The mean radius and inner probability of a valence electron in Hellmann's pseudopotential, for l = 2

One particle moves in the 3D continuum with H = −½∇² + V, where V = −1/r + exp(−r/2)/r. Its lowest state with angular momentum l = 2 is ψ, with energy E₀. Enclose the mean radius ⟨r⟩ and the inner probability P that r < 11, using trial functions that are r² exp(−κr) times a polynomial of n terms. Bounds are rounded outwards. Widths are taken from the printed bounds; other table entries, intermediate steps and diagnostics use unrounded values.

The bound τ is rounded up, except where it multiplies another number. The table's energies E are rounded up too.

The core term is positive, so V ≥ −1/r, and the second l = 2 level is at least that Coulomb problem's, β = −1/32.

Take the radial trial function φ = g = r² exp(−3r/10). Averages over the density g²r² are [rᵏ exp(−μr)] = (243/6250000)(k + 6)!/(3/5 + μ)^(k + 7). Hφ = hg, with h = −1/(10r) − 9/200 + exp(−r/2)/r. So E = [h] ≈ −1/100 − 9/200 + 0.002633610 ≈ −0.052366, and [h²] ≈ 3/25000 + 9/10000 + 81/40000 − 0.0001158788 − 0.0002370249 + 729/8192000 ≈ 0.00278109, which before rounding leaves the variance σ² ≈ 3.8847×10⁻⁵. By Temple and Eckart, φ's angle to ψ has tan θ ≤ τ = σ/(β − E) = 0.0062327/0.021116 ≈ 0.2952.

A small angle alone does not bound an unbounded A. But expanding ⟨ψ|A|φ⟩ about either state shows that their means differ by at most τ(Δ + Δ_ψ), where Δ and Δ_ψ are the standard deviations of A in φ and ψ. For A = r, φ has ⟨A⟩ = 35/3 ≈ 11.67 and ⟨A²⟩ = 1400/9, so Δ = 4.410. The gap limits ψ's spread: Aψ's excited part has the energy ½⟨A′²⟩, so Δ_ψ² ≤ ⟨A′²⟩/(2(β − E)) ≤ 4.867². So ⟨A⟩ ≤ 11.67 + 0.2952×(4.410 + 4.867) ≈ 14.41. From below, A ≥ 0 is enough (Weinhold): ⟨A⟩ ≥ ⟨ψ|A|φ⟩²/11.67 ≥ (11.67 − 0.2952×4.410)²/(11.67(1 + τ²)) ≈ 8.470.

In φ, P = 1 − 375.52 exp(−33/5) ≈ 0.4892 = sin²(0.7746). A projector's angle changes by at most θ ≤ 0.2871, so P lies in [0.219, 0.763].

Each row takes the round κ with the least τ, in a range set by a numerical estimate of ⟨r⟩, with round coefficients up to n = 2 and Ritz vectors beyond, all evaluated in exact rationals. The times leave out the search:
n | κ | ms | E | σ | τ | ⟨r⟩ in φ | in ψ | P in φ | in ψ
1 | 3/10 | 0.4 | −0.0523663 | 0.00623 | 0.296 | 11.67 | [8.4, 14.5] | 0.4892 | [0.219, 0.763]
2 | 3/8 | 0.9 | −0.0524876 | 0.00152 | 0.0717 | 11.25 | [10.6, 11.9] | 0.5199 | [0.448, 0.591]
3 | no smaller τ found | – | – | – | – | – | – | – | –
4 | 2/5 | 3 | −0.0525088 | 0.000144 | 0.00676 | 11.43 | [11.37, 11.50] | 0.5073 | [0.500, 0.515]
6 | 3/8 | 4 | −0.0525088 | 0.000120 | 0.00565 | 11.431 | [11.384, 11.483] | 0.5073 | [0.501, 0.513]
8 | 2/5 | 10 | −0.0525088 | 7.35×10⁻⁵ | 0.00346 | 11.431 | [11.402, 11.463] | 0.5073 | [0.5037, 0.5108]
12 | 1/2 | 27 | −0.0525088 | 5.60×10⁻⁷ | 2.64×10⁻⁵ | 11.43140 | [11.43118, 11.43164] | 0.507241 | [0.507214, 0.507268]

The last intervals are 0.0040% and 0.011% of their middles wide. Finite differences (uncertified) give ⟨r⟩ = 11.43 and P = 0.5072, and the rest of the spectrum from −0.0299, so β keeps 94% of the gap. The worked φ's true tan θ is 0.044, against 0.30. For ⟨r⟩, the true Δ_ψ is 4.13, against the last row's bound of 4.85.